Pairing of 46 active electrons in shells of a spherical metal cluster: quasi-spin bounds

Above twelve frozen levels, the model keeps six levels (3p, 1j, 2g, 3d, 4s, 1k) at ε = 0, 1.7, 1.8, 3.3, 3.9, 4.5 (in model units), with room for Ω = 3, 15, 9, 5, 1, 17 time-reversed pairs. All 46 electrons are paired (seniority 0). With p_j pairs in level j, and S₊ = Σ S_j₊ creating a pair in any state,
H = 3.4 p₂ + 3.6 p₃ + 6.6 p₄ + 7.8 p₅ + 9 p₆ − G S₊S₋, G = 0.25.
Bound the lowest energy E in this sector.

Bounds are rounded outwards (lower ones down, upper ones up), and the terms that go into them to the safe side. Gaps come from the printed numbers, unless stated otherwise.

The levels are quasi-spins 3/2, 15/2, 9/2, 5/2, 1/2, 17/2, with S_j₊S_j₋ = p_j(Ω_j − p_j + 1). The Fermi sea p = (3, 15, 5, 0, 0, 0) gives E ≤ 69 − 0.25·(3·1 + 15·1 + 5·5) = 58.25. The total quasi-spin is ≤ 25, so its Casimir gives S₊S₋ ≤ 23·28 = 644 and E ≥ 69 − 0.25·644 = −92. The state φ that attains 644 fills each level to 23/50, and has energy (23/50)·277.2 − 161 ≤ −33.4.

Schur complement. The state φ draws 23 of 50 places without replacement, so its energy variance is (23·27/49)·[1945.68/50 − (277.2/50)²] ≤ 103.64. Orthogonal to φ the quasi-spin is ≤ 24, so S₊S₋ ≤ 22·27 and H ≥ 69 − 0.25·594 = −79.5. With φ's energy rounded down, the lower root of (−33.49 − E)(−79.5 − E) = 103.64 gives E ≥ −81.7.

Cauchy–Schwarz. With weights w = 0.07, 0.29, 0.19, 0.11, 0.04, 0.3 of sum 1, S₊S₋ ≤ Σ S_j₊S_j₋/w_j, so H ≥ Σ f_j(p_j) with convex f_j:
f₁ = −(0.25/0.07) p(4 − p), increments −10.7, −3.6, 3.6
f₂ = 3.4 p − (0.25/0.29) p(16 − p), increments −9.5, −7.8, −6.1, −4.4, …, 14.6
f₃ = 3.6 p − (0.25/0.19) p(10 − p), increments −8.2, −5.6, −3.0, −0.3, …, 12.8
f₄ = 6.6 p − (0.25/0.11) p(6 − p), increments −4.8, −0.2, 4.3, 8.9, 13.4
f₅ = 7.8 p − (0.25/0.04) p(2 − p), increments 1.6
f₆ = 9 p − (0.25/0.3) p(18 − p), increments −5.2, −3.5, −1.8, −0.2, …, 21.5
The 23 smallest increments end at 2.5 (next: 3.2) and give p = (2, 8, 5, 2, 1, 5), so E ≥ −14.29 − 27.98 − 14.9 − 4.99 + 1.55 − 9.17 ≥ −69.8.

Barta. No off-diagonal element of H is positive, so E is at least the least local energy Hψ/ψ of any ψ > 0. With the amplitude Π x_j^p_j on each placement of the 23 pairs, Hψ/ψ = Σ 2ε_j p_j − G[23 + (Σ p_j/x_j)(Σ (Ω_j − p_j) x_j)]. For x = 1, 0.783, 0.768, 0.585, 0.534, 0.517, the five lowest of the 6,526 fillings p and the highest are
(3, 11, 9, 0, 0, 0): 69.8 − 0.25·(23 + 28.768·15.38) ≥ −46.57
(3, 12, 8, 0, 0, 0): 69.6 − 0.25·(23 + 28.743·15.365) ≥ −46.56
(3, 13, 7, 0, 0, 0): 69.4 − 0.25·(23 + 28.718·15.35) ≥ −46.56
(3, 14, 6, 0, 0, 0): 69.2 − 0.25·(23 + 28.6925·15.335) ≥ −46.55
(3, 15, 5, 0, 0, 0): 69 − 0.25·(23 + 28.668·15.32) ≥ −46.55
(0, 11, 0, 0, 0, 12): 145.4 − 0.25·(23 + 37.26·19.088) ≥ −38.16
So E ≥ −46.57.

Two-level pieces. Write H as a sum of five pieces, each with one step of the spectrum and a share of G, so that E is at least the sum of their minima. With q pairs above level k, a piece is tridiagonal in q, for two quasi-spins that Perron–Frobenius makes maximal.
k | piece | quasi-spins | q | lowest ≥
1 | 3.4 q − 0.04 S₊S₋ | 3/2, 47/2 | 20 to 23 | 44.66
2 | 0.2 q − 0.0075 S₊S₋ | 9, 16 | 5 to 23 | −2.20
3 | 3 q − 0.1175 S₊S₋ | 27/2, 23/2 | 0 to 23 | −48.74
4 | 1.2 q − 0.0425 S₊S₋ | 16, 9 | 0 to 18 | −19.38
5 | 1.2 q − 0.0425 S₊S₋ | 33/2, 17/2 | 0 to 17 | −19.87
Piece 1 has diagonal (45.48, 48.56, 51.8, 55.2) and off-diagonal −0.04·(√1701, √2288, √1725). Shifted by −44.66, its pivots are 0.820, 0.581, 0.839, 7.2 > 0.
Summing all five, E ≥ −45.53.

The projected BCS state (S₁₊ + 0.76 S₂₊ + 0.75 S₃₊ + 0.59 S₄₊ + 0.53 S₅₊ + 0.48 S₆₊)²³|0⟩/23! has a squared norm of about 452176, the t²³ coefficient of (1 + t)³ (1 + 0.5776 t)¹⁵ (1 + 0.5625 t)⁹ (1 + 0.3481 t)⁵ (1 + 0.2809 t) (1 + 0.2304 t)¹⁷. It has ⟨p⟩ ≈ 2.04, 8.20, 4.86, 2.09, 0.366, 5.45 and, from unrounded values, Σ 2ε_j⟨p_j⟩ ≤ 111.0676 and ⟨S₊S₋⟩ ≥ 611.0307, so E ≤ 111.0676 − 0.25·611.0307 ≤ −41.690. Barta's least and greatest local energies Hψ/ψ for a converged ψ > 0 (6,526 components, 0.2 s) give −41.696 ≤ E ≤ −41.695, with ⟨p⟩ ≈ 2.03, 8.20, 4.84, 2.07, 0.366, 5.50. That upper bound is a gain of 99.945 on the sea, of which this projected state misses 0.0050%.

The column G = 0.25 gives the gap from each lower bound above to −41.695, as a share of that gain. The other two use their own gains, and retuned, unrounded bounds.
method | G = 0.0625 | G = 0.25 | G = 1 | time
Casimir | 381% | 50% | 10% | <1 ms
Schur | 364% | 40% | 2.4% | <1 ms
Cauchy–Schwarz | 77% | 28% | 21% | 0.1 s
Barta | 67% | 4.9% | 0.26% | 60 ms
two-level pieces | 45% | 3.8% | 0.20% | 0.1 s